Delsarte–Yudin and Cohn–Woo three-point bounds for 13 axes on ℝP² with the exponential repulsion exp(−6r)

N = 13 undirected axes in ℝ³ act as classical particles. Two at an angle θ have the distance r = sin θ. The energy E sums exp(−6r) over all 78 pairs, and E₀ is its minimum.

Bounds are rounded outwards (lower ones down, upper ones up). The percentages that pairs and triples leave or close come from the printed bounds.

Write exp(−6r) as f(t), with t = cos²θ. The zonal polynomials of ℝP² are P₁ = (3t − 1)/2, P₂ = (35t² − 30t + 3)/8, P₃ = (231t³ − 315t² + 105t − 5)/16, P₄ = (6435t⁴ − 12012t³ + 6930t² − 1260t + 35)/128, … By the addition theorem, each structure factor S_k = 1 + (2/13) Σ_pairs P_k(t) is a sum of squares. For h = Σ c_k P_k,
E = 84.5 c₀ − 6.5 h(1) + Σ_pairs (f − h) + 6.5 Σ_(k≥1) c_k S_k,
so E₀ ≥ 84.5 c₀ − 6.5 h(1) if h ≤ f and c₁, c₂, … ≥ 0.

Where should h touch f? The uniform moments are ⟨t^j⟩ = 1/3, 1/5, 1/7, 1/9, … If S₁ to S_m vanished, a particle's 12 partners would have Σ t^j = 13⟨t^j⟩ − 1 = 10/3, 8/5, 6/7, 4/9, … up to j = m. Rule m, the Gauss or Radau quadrature for these sums, puts w partners at each root t of a polynomial. As f's derivatives are nonnegative, its Hermite interpolant there is an h ≤ f. Each has c_k ≥ 0, and proves E₀ ≥ 6.5 Σ w f. The last column is the rule's own 1 + Σ w P_(m+1)(t), which no real configuration can make negative. All entries are calculated from the unrounded t and w.
m | polynomial | t (w) | f(t) | lower bound | S_(m+1)
1 | 18t − 5 | 5/18 (12) | 0.006103 | 0.476 | −2.9
2 | t(25t − 12) | 0 (5.06), 12/25 (6.94) | 0.002479, 0.01321 | 0.6778 | −1.3
3 | 245t² − 150t + 9 | 0.067 (6.71), 0.545 (5.29) | 0.003045, 0.01746 | 0.7328 | 1.1
At m = 4, the rule has a root outside (0, 1). Rule 3 has S₅ = 3.8, S₆ = −1.4, S₇ = 0.95, S₈ = 1.0, S₉ = 1.9. Imposing S_k ≥ 0 up to k = 16 gives 0.7373.

For an explicit h of degree 3, round the nodes to 0.05, 0.05, 0.55, 0.55 (doubled where h is tangent). Calculated unrounded and shown to 6 decimals, f's divided differences are
order 0: 0.002885, 0.002885, 0.017865, 0.017865
order 1: 0.008881, 0.029959, 0.079894
order 2: 0.042155, 0.09987
order 3: 0.11543
h = 0.002885 + 0.008881(t − 0.05) + 0.042155(t − 0.05)² + 0.11543(t − 0.05)²(t − 0.55)
= 0.002388 + 0.011303t − 0.032875t² + 0.11543t³
= 0.016071 + 0.043717 P₁ + 0.028464 P₂ + 0.007995 P₃.
Here f − h = (t − 0.05)²(t − 0.55)² f⁽⁴⁾(ξ)/24 ≥ 0, h(1) = 0.096247 and E₀ ≥ 0.732.

Could real particles follow rule 3? Call its shells A, B. The polynomials ℓ_a = Σ ℓ_ak P_k that are 1 on shell a and 0 on the others are 0.443 − 1.3965 P₁, 0.557 + 1.3965 P₁. Sums of their products would be uniform averages, so a pair in shell c, at t, would carry 13 Σ ℓ_ak ℓ_bk P_k(t)/n_k − ℓ_a(1)δ_bc − ℓ_b(1)δ_ac triangles with the other sides a and b, where n_k = 1, 5 counts harmonics. The table uses the unrounded t and ℓ.
ab on c | Gram determinant (best signs) | count
AA on A | 0.833 | 2.436
AB on A | 0.42 | 3.277
BB on A | 0.126 | 2.011
AA on B | 0.42 | 4.16
AB on B | 0.126 | 2.553
BB on B | 0.17 | 1.735
The counts aren't all integers.

For three distinct particles x, y, z let u = x·y, v = x·z, p = y·z − uv and q = (1 − u²)(1 − v²). The zonal polynomials of the azimuths about x become Q₀ = 1, Q₁ = p, Q₂ = 2p² − q, Q₃ = 4p³ − 3pq, Q₄ = 8p⁴ − 8p²q + q², Q₅ = 16p⁵ − 20p³q + 5pq², … Averaged over triples, for i, j of the parity of k, M_k[i, j] = 11⟨u^i v^j Q_k⟩ + ⟨u^(i+j) (1 − u²)^k⟩ is positive semidefinite, by the same addition theorem, and the Gram determinant requires q ≥ p². A semidefinite program adds this up to total degree D, and interval arithmetic verifies its bound.
D | moments | nearest shells t (w) with w > 0.06, uncertified | lower bound | seconds
12 | 33 | 0.03 (3.4), 0.08 (1.5), 0.17 (2.1), 0.55 (5) | no gain | 0.6
16 | 63 | 0.01 (2.4), 0.1 (4), 0.31 (0.7), 0.54 (3.9), 0.61 (0.9) | 0.74084 | 0.9
20 | 107 | …, 0.05 (3.3), 0.17 (2.2), 0.4 (1), 0.56 (3.9), 0.65 (0.3) | 0.74497 | 4.2
24 | 168 | …, 0.03 (3.1), 0.12 (2.3), 0.3 (1.2), 0.53 (2.9), 0.61 (1.8) | 0.74580 | 69

The best of 1000 numerical descents has, numerically, the point group D2h and 5 kinds of site (4 + 4 + 2 + 2 + 1), with t from 0 to 0.647. Its verified energy gives 0.74580 ≤ E₀ ≤ 0.75063. Pairs alone leave 1.8% of the upper bound. Triples close 0% of that at D = 12, 26.6% at D = 16, 57.5% at D = 20 and 63.8% at D = 24, leaving 0.64%.

At D = 20 the gain over pairs (uncertified) falls to 38% without M₁, 32% without M₂, 34% without M₃, 60% without M₄ and 74% without M₅. It stays above 95% without any one of q ≥ p² and M₀. These tests don't cover the other constraints. At D = 24, S₁ to S₇ are 0.0024, 0.0052, 0.0043, 1.5, 2.4, 0.25, 0.37 in the relaxed optimum and 0.0048, 0.0084, 0.014, 1.5, 2.3, 0.15, 0.58 in the trial. On the trial, the certificate's slack comes from M₁ (22%), M₅ (16%), M₆ (15%), penalized triangles (15%), M₄ (13%), M₃ (7%), M₂ (7%) and smaller terms (5%). No pair's slack can exceed the gap, so interval bounds on it show that a ground state has every r ≥ 0.29.